The best shape of cluster for the Hubbard model on the chain of linked squares at n = 1

Spin-½ electrons move on an infinite one-dimensional lattice with sites A, B, C and D in each cell. Each cell's bonds, with the far end's cell offset in brackets, are of two types:
  α (in squares): A–B, A–C, B–D, C–D, with t = 1
  β (links): D–A(1), with t = 0.5
Coordination numbers are 3 for A and D, and 2 for B and C.

  H = −Σ_bonds t T_ij + Σ_sites (U/2) q_i²,

with T_ij = Σ_σ (c†_iσ c_jσ + h.c.) and q_i = n_i − 1. Here U = 12. There is n = 1 electron per site, and e is the ground-state energy per site.

Which of these clusters of five sites gives the highest lower bound on e? Sites are named by position, so B1 is site B of cell 1.
  (a) D0 A1 B1 D1 A2
  (b) A0 B0 D0 A1 B1
  (c) B0 C0 D0 A1 B1
  (d) A0 B0 C0 D0 A1

Bounds are rounded outwards (lower ones down, upper ones up). Gaps come from the printed numbers.

Averaging a ground state over the lattice's symmetries keeps its energy and gives equivalent terms equal means. The equivalent sites are A ~ D and B ~ C. So if a cluster operator h has the same total coefficient, for each type of term, as one cell of H, then 4e = ⟨h⟩, which is at least the lowest level λ of h over all sectors of particle number and Sᶻ. Particle–hole symmetry makes a chemical potential unnecessary. A cluster's means refer to the lowest state of h, or to a mixture if there are several. A cell has four α bonds and one β bond, so with the sites numbered as listed, equal weights are:
cluster | bonds | shape | weight of a bond (α, β) | of a site (A, B)
(a) | α 23 34, β 12 45 | path | 2, 1/2 | 1/2, 2
(b) | α 12 23 45, β 34 | path | 4/3, 1 | 2/3, 1
(c) | α 13 23 45, β 34 | tree | 4/3, 1 | 1, 2/3
(d) | α 12 13 24 34, β 45 | 4-ring, one dangling site | 1, 1 | 2/3, 1

Upper bounds come from trial states. Uncorrelated sites, filled at random so as to minimize just the on-site terms, have energy 0. A Hartree–Fock state in a doubled cell (local spins up to 0.49, hardly any net spin) gives e ≤ −0.17449. Matrix-product states of bond dimension 16 and 40 give e ≤ −0.24048 and −0.24049. A gap is the distance from a lower bound to −0.24049, relative to the energy 0.24049 gained over the uncorrelated sites.

N lists the particle numbers in one optimal mixture, with uncertified probabilities.
cluster | equal weights | optimized weights | gap | N | seconds
(a) | −0.39922 | −0.33389 | 39% | 5 | 0.1
(b) | −0.42636 | −0.33770 | 40% | 4 (0.016), 5 (0.967), 6 (0.017) | 0.2
(c) | −0.42376 | −0.32942 | 37% | 4 (0.014), 5 (0.971), 6 (0.014), others (0.001) | 0.2
(d) | −0.28474 | −0.24294 | 1.0% | 4 (0.016), 5 (0.968), 6 (0.016) | 0.1

Cluster (d) is best either way. Here a cluster with more bonds always gives the better optimized bound. Reweighting helps (c) most, by 0.09434.

The weights of (b) round to
  h = −1.62 T_12 − 2.23 T_23 − 0.15 T_45 − 0.5 T_34 + 1.53 q_1² + 9.14 q_3² + 1.33 q_4² + 12.02 q_2² − 0.02 q_5².
With 0, 1, 2, … electrons the lowest levels are about 24.00, 10.59, 1.64, 0.02, −1.352, −1.351, −1.352, 0.02, 1.64, 10.59, 24.00. The proved minimum gives e ≥ −1.35232/4 = −0.33808. A separate certificate, not shown, has less rounded coefficients, and its own minimum over all particle numbers gives −0.33770.

The weights of (c) round to
  h = −4(T_13 + T_23)/2 − 0.5 T_34 + 12.01 q_3² − 0.01 q_4² + 12(q_1² + q_2²)/2.
The levels are about 24.00, 10.85, 3.80, −1.319, −1.319, −1.319, −1.319, −1.319, 3.80, 10.85, 24.00. The proved minimum gives e ≥ −1.31889/4 ≥ −0.32973. A separate certificate with less rounded coefficients gives −0.32942.

For (d), h is the sum over rows of the coefficient times the average of the operators.
operators | equal share | mean at equal shares (uncertified) | optimized coefficient, rounded
T_ij on α bonds, total −4:
  T_12, T_13 | 1/2 | 0.51 | −1.17
  T_24, T_34 | 1/2 | 0.50 | −2.83
q_i² on A and D, total 12:
  q_1² | 1/3 | 0.05 | 0.58
  q_4² | 1/3 | 0.05 | 11.42
  q_5² | 1/3 | 0.01 | 0
The terms that leave no choice add −0.5 T_45 + 12(q_2² + q_3²)/2.
The levels are about 24.00, 11.90, 5.20, −0.24, −0.968, −0.972, −0.968, −0.24, 5.20, 11.90, 24.00. The proved minimum gives e ≥ −0.97188/4 = −0.24297. A separate certificate with less rounded coefficients gives −0.24294. Equal weights let ⟨q_4²⟩ exceed ⟨q_5²⟩ by 0.04, and the optimum brings both to about 0.04.

Two shapes can share H, each adding its own λ. Pairing (d) with (a), (b) or (c) gains nothing at this precision.

Result: −0.24294 ≤ e ≤ −0.24049, a gap of 1.0%. The lower bound comes from the separate certificate for cluster (d). The best mean-field energy found, −0.17449, is too high by 0.06600 to 0.06845.

With U tripled, the optimized bounds become (a) −0.11475, (b) −0.11600, (c) −0.11313 and (d) −0.08479, so the lead is unchanged.